Relaxation rate of a kinetically constrained spin chain

In equilibrium the sites of an infinite chain independently hold 0 or 1, with probabilities 1/4 and 3/4. Site i is redrawn at rate 1 in the surroundings 1·01, 1·10, 1·11 and at rate 2 in the surroundings 0·11 (the dot is site i), and is frozen otherwise. Bound the generator's gap Δ.

All bounds are rounded outwards (lower ones down, upper ones up). The percentage width comes from the printed bounds, as does the percentage after “at least”, which is rounded down.

Minus the generator is H = Σhᵢ, where hᵢ = g(1 − average over site i), and the rate g depends on the context, which is written with a dot for that site. A site with 11 on its right is always mobile, so that string can spread to free any site, and only constants are invariant.

On 2 free sites (in parentheses) between fixed ones, the nonzero blocks of H are
0(00,01,10,11)11: [[6,−6,0,0], [−2,8,0,−6], [0,0,3,−3], [0,−2,−1,3]]/4, characteristic polynomial x(8x³ − 40x² + 57x − 24), eigenvalues 0, 0.789, 1.31, 2.90
0(01,10,11)10: [[6,0,−6], [0,3,−3], [−2,−1,3]]/4, characteristic polynomial x(8x² − 24x + 15), eigenvalues 0, (6 − √6)/4, (6 + √6)/4
0(10,11)01 (and 1 more with this spectrum): [[3,−3], [−1,1]]/4, eigenvalues 0, 1
1(00,01,10,11)10: [[3,0,−3,0], [0,3,0,−3], [−1,0,4,−3], [0,−1,−1,2]]/4, eigenvalues 0, 1/2, 1, 3/2
1(00,01,10,11)11: [[9,−6,−3,0], [−2,5,0,−3], [−1,0,4,−3], [0,−1,−1,2]]/4, characteristic polynomial x(x − 1)(4x² − 16x + 13), eigenvalues 0, 1, (4 − √3)/2, (4 + √3)/2
1(01,10,11)01: [[3,0,−3], [0,3,−3], [−1,−1,2]]/4, eigenvalues 0, 3/4, 5/4

On 3 free sites, the slowest blocks of H are
0(001,010,011,100,101,110,111)10: [[6,0,−6,0,0,0,0], [0,3,−3,0,0,0,0], [−2,−1,9,0,0,0,−6], [0,0,0,3,0,−3,0], [0,0,0,0,3,0,−3], [0,0,0,−1,0,4,−3], [0,0,−2,0,−1,−1,4]]/4, characteristic polynomial x(1024x⁶ − 8192x⁵ + 24832x⁴ − 37056x³ + 28920x² − 11232x + 1701), eigenvalues 0, 0.458, 0.627, 0.946, 1.20, …
1(001,011,101,111)00: [[3,0,−3,0], [0,3,0,−3], [−1,0,4,−3], [0,−1,−1,2]]/4, eigenvalues 0, 1/2, 1, 3/2
1(001,010,011,101,110,111)01: [[3,0,0,−3,0,0], [0,6,−3,0,−3,0], [0,−1,4,0,0,−3], [−1,0,0,4,0,−3], [0,−1,0,0,4,−3], [0,0,−1,−1,−1,3]]/4, characteristic polynomial x(x − 1)²(2x − 3)(16x² − 40x + 15), eigenvalues 0, (5 − √10)/4, 1 (×2), 3/2, (5 + √10)/4
1(001,010,011,100,101,110,111)10: [[9,0,−6,0,−3,0,0], [0,6,−3,0,0,−3,0], [−2,−1,6,0,0,0,−3], [0,0,0,3,0,−3,0], [−1,0,0,0,4,0,−3], [0,−1,0,−1,0,5,−3], [0,0,−1,0,−1,−1,3]]/4, eigenvalues 0, 0.520, 0.965, 1.10, 1.42, …

Upper bounds. A test function Σₓe^(ikx)uₓ gives Δ ≤ f/S, its Dirichlet form over its variance, per site. Below, [w] is 1 where the string w occurs and 0 elsewhere. For u = [000000] at k = 0, f sums probability × rate × |change|² over one direction of each move that contributes: 00000(1→0)11 27/65536 × 1/2 × 1. S is the Fourier sum of the covariances at all distances, and both come from unrounded values. The best few distinct bounds from each length of string, with k the best multiple of π/2 or π/3 for each u:
u | mean | covariance at distance 0, 1, … | k | S | f | Δ ≤
[0] | 1/4 | 3/16 | 0 | 3/16 | 189/1024 | 63/64
[00] | 1/16 | 15/256, 3/256 | 0 | 21/256 | 81/1024 | 27/28
[10] | 3/16 | 39/256, −9/256 | π | 57/256 | 27/128 | 18/19
[000] | 1/64 | 63/4096, 15/4096, 3/4096 | 0 | 99/4096 | 27/2048 | 6/11
[101] | 9/64 | 495/4096, −81/4096, 27/4096 | π | 711/4096 | 351/2048 | 78/79
[0000] | 1/256 | 255/65536, 63/65536, 15/65536, 3/65536 | 0 | 417/65536 | 27/8192 | 72/139
[00000] | 1/1024 | 0.000976, 0.000243, 0.0000601, 0.0000143, … | 0 | 1695/1048576 | 27/32768 | 288/565
[000000] | 1/4096 | 0.000244, 0.0000610, 0.0000152, 3.76×10⁻⁶, … | 0 | 6813/16777216 | 27/131072 | 384/757
Optimizing u on 2, 3, 7, 9 sites (2, 4, 64, 256 parameters, 0.4 s) gives Δ ≤ 0.906, 0.517, 0.294, 0.269 at k = π, 0, 0, 0.

Lower bounds. Let εₘ be the least nonzero level of m consecutive terms with the worst fixed boundary. Terms more than 2 apart commute, so their products are ≥ 0, and ‖h‖ ≤ 2. Squaring the block and adding its translates, as Knabe did, then gives Δ ≥ (mεₘ − 2² × 2)/(m − 2), which no length below makes positive. More flexibly, a semidefinite program makes Σᵢⱼhᵢhⱼ/(m − |i − j|) − γΣhᵢ/m + Y⊗1 − 1⊗Y ≥ 0 on the block, where Y acts on the excited states of m − 1 terms, within each class of strings that they connect. Over all translates Y cancels and only distant products are missing, so H² ≥ γH and Δ ≥ γ.
m | largest matrix | εₘ ≥ | that boundary | unknowns in Y | γ | seconds
3 | 8 | 0.4583 | 0…10 | 26 | 0.00882 | 0.05
4 | 16 | 0.4270 | 0…11 | 133 | 0.161 | 0.09
5 | 32 | 0.3656 | 0…11 | 585 | 0.205 | 0.2
6 | 64 | 0.3276 | 0…11 | 2455 | 0.213 | 6
7 | 128 | 0.3033 | 0…11 | – | not run | 0.08
8 | 256 | 0.2865 | 0…11 | – | not run | 0.3

What mattered at m = 5. Each version of that inequality is limited by a worst block state (uncertified), whose products at distance 0, 1, … add up to about the best γ, in units of its energy. With Y = 0 it has 15, 29, 29, 15, 12% of its energy on successive terms, whereas Y forces equal shares.
version | % of its energy in the leading contexts | products by distance | γ
Y = 0 | 0·11: 71, 1·11: 23, 1·01: 5, 1·10: 1 | 1.706, −0.973, −0.939, 0.037, 0.002 | none
no products beyond distance 2 | 0·11: 71, 1·11: 14, 1·01: 10, 1·10: 5 | 1.7144, −0.9667, −0.6733 | 0.0744
full | 0·11: 76, 1·11: 11, 1·01: 9, 1·10: 4 | 1.759, −0.955, −0.650, 0.040, 0.011 | 0.205

So 0.213 ≤ Δ ≤ 0.269, a width of 21% of the upper bound. The level ε₈ exceeds Δ by at least 6.5%.